Is there a bond in the 4fδ state of NeH¹⁰⁺?

An electron in ℝ³ has H = −½Δ − 10/r_A − 1/r_B in atomic units, with A and B fixed R apart. In ξ = (r_A+r_B)/R and η = (r_B−r_A)/R, the level that becomes 4f in the united atom, 4fδ, has axial angular momentum m = 2, no node in ξ and one node in η. With its energy E(R), does W = E + 10/R have a well, or dip under its limit at infinite R?

Bounds are rounded outwards (lower ones down, upper ones up), with distances after "good to" rounded up. The percentage and the limit on t come from the printed numbers, and are rounded down.

3dδ and 4fδ never cross, so at large R they end at −50/9 (n = 3 on A) and −25/8 (n = 4 on A), 4fδ with parabolic numbers n₁ = 0, n₂ = 1. There W ≈ −25/8 + 9/R − 3/(5R²) + 18/(25R³) (uncertified), which repels at long range through the charges 1 and 9 of the fragments.

With E = −2p²/R², 2r_Ar_B(H−E) is the sum of X = −∂(ξ²−1)∂ + 4/(ξ²−1) + p²(ξ²−1) − 11Rξ on ξ > 1 and Y = −∂(1−η²)∂ + 4/(1−η²) + p²(1−η²) − 9Rη on |η| < 1. X's lowest eigenvalue α and Y's second β grow with p and cancel at the level, so 4fδ lies above a trial energy exactly when α + β > 0 there. On Laguerre and Legendre series, X and Y are diagonal plus a sum of squares. Dropping the squares beyond a cut gives exact floors under α and β, and zeroing the coefficients beyond it gives ceilings. At R = 27.2, cuts at N Laguerre and L Legendre terms give:
N | L | W ≥ | W ≤ | above −25/8?
2 | 15 | −4.176 | −2.473 | undecided
2 | 17 | −3.532 | −2.652 | undecided
2 | 19 | −3.125 | −2.746 | undecided
2 | 21 | −2.859 | −2.783 | yes
2 | 24 | −2.799 | −2.794 | yes
2 | 27 | −2.796 | −2.794 | yes

By the virial theorem the product RE falls as R grows, with slope −⟨−½Δ⟩. So a floor under E at R keeps W ≥ −25/8 inwards as far as (RE + 10)/(−25/8). From R = 30:
E(30) ≥ −3.16, so RW ≥ 30×(−3.16) + 10 = −84.8, good to 27.2.
E(27.2) ≥ −3.17, so RW ≥ 27.2×(−3.17) + 10 = −76.224, good to 24.4.
E(24.4) ≥ −3.17, so RW ≥ 24.4×(−3.17) + 10 = −67.348, good to 21.6.
E(21.6) ≥ −3.18, so RW ≥ 21.6×(−3.18) + 10 = −58.688, good to 18.8.
E(18.8) ≥ −3.18, so RW ≥ 18.8×(−3.18) + 10 = −49.784, good to 16.
E(16) ≥ −3.19, so RW ≥ 16×(−3.19) + 10 = −41.04, good to 13.2.
E(13.2) ≥ −3.21, so RW ≥ 13.2×(−3.21) + 10 = −32.372, good to 10.4.
E(10.4) ≥ −3.23, so RW ≥ 10.4×(−3.23) + 10 = −23.592, good to 7.6.
E(7.6) ≥ −3.27, so RW ≥ 7.6×(−3.27) + 10 = −14.852, good to 4.8.
E(4.8) ≥ −3.35, so RW ≥ 4.8×(−3.35) + 10 = −6.08, good to 2.
E(2) ≥ −3.62, so RW ≥ 2×(−3.62) + 10 = 2.76, which isn't negative.
These 11 steps (90 ms) prove W ≥ −25/8 for all R ≤ 30. They exclude neither a well above −25/8 nor one beyond 30. The 9/R alone would allow steps of 9/(25/8) ≈ 2.88; the first is 2.8, and the shortest but the last 2.8.

At R = 27.2, E ≤ −3.1625 lies at least 0.0375 under −25/8, which is at least 10.2% of the repulsion 10/27.2. Multiplying both charges by t and dividing R by t multiplies E by t² and the repulsion by t³, so 4fδ would dip under its limit for t < 0.102.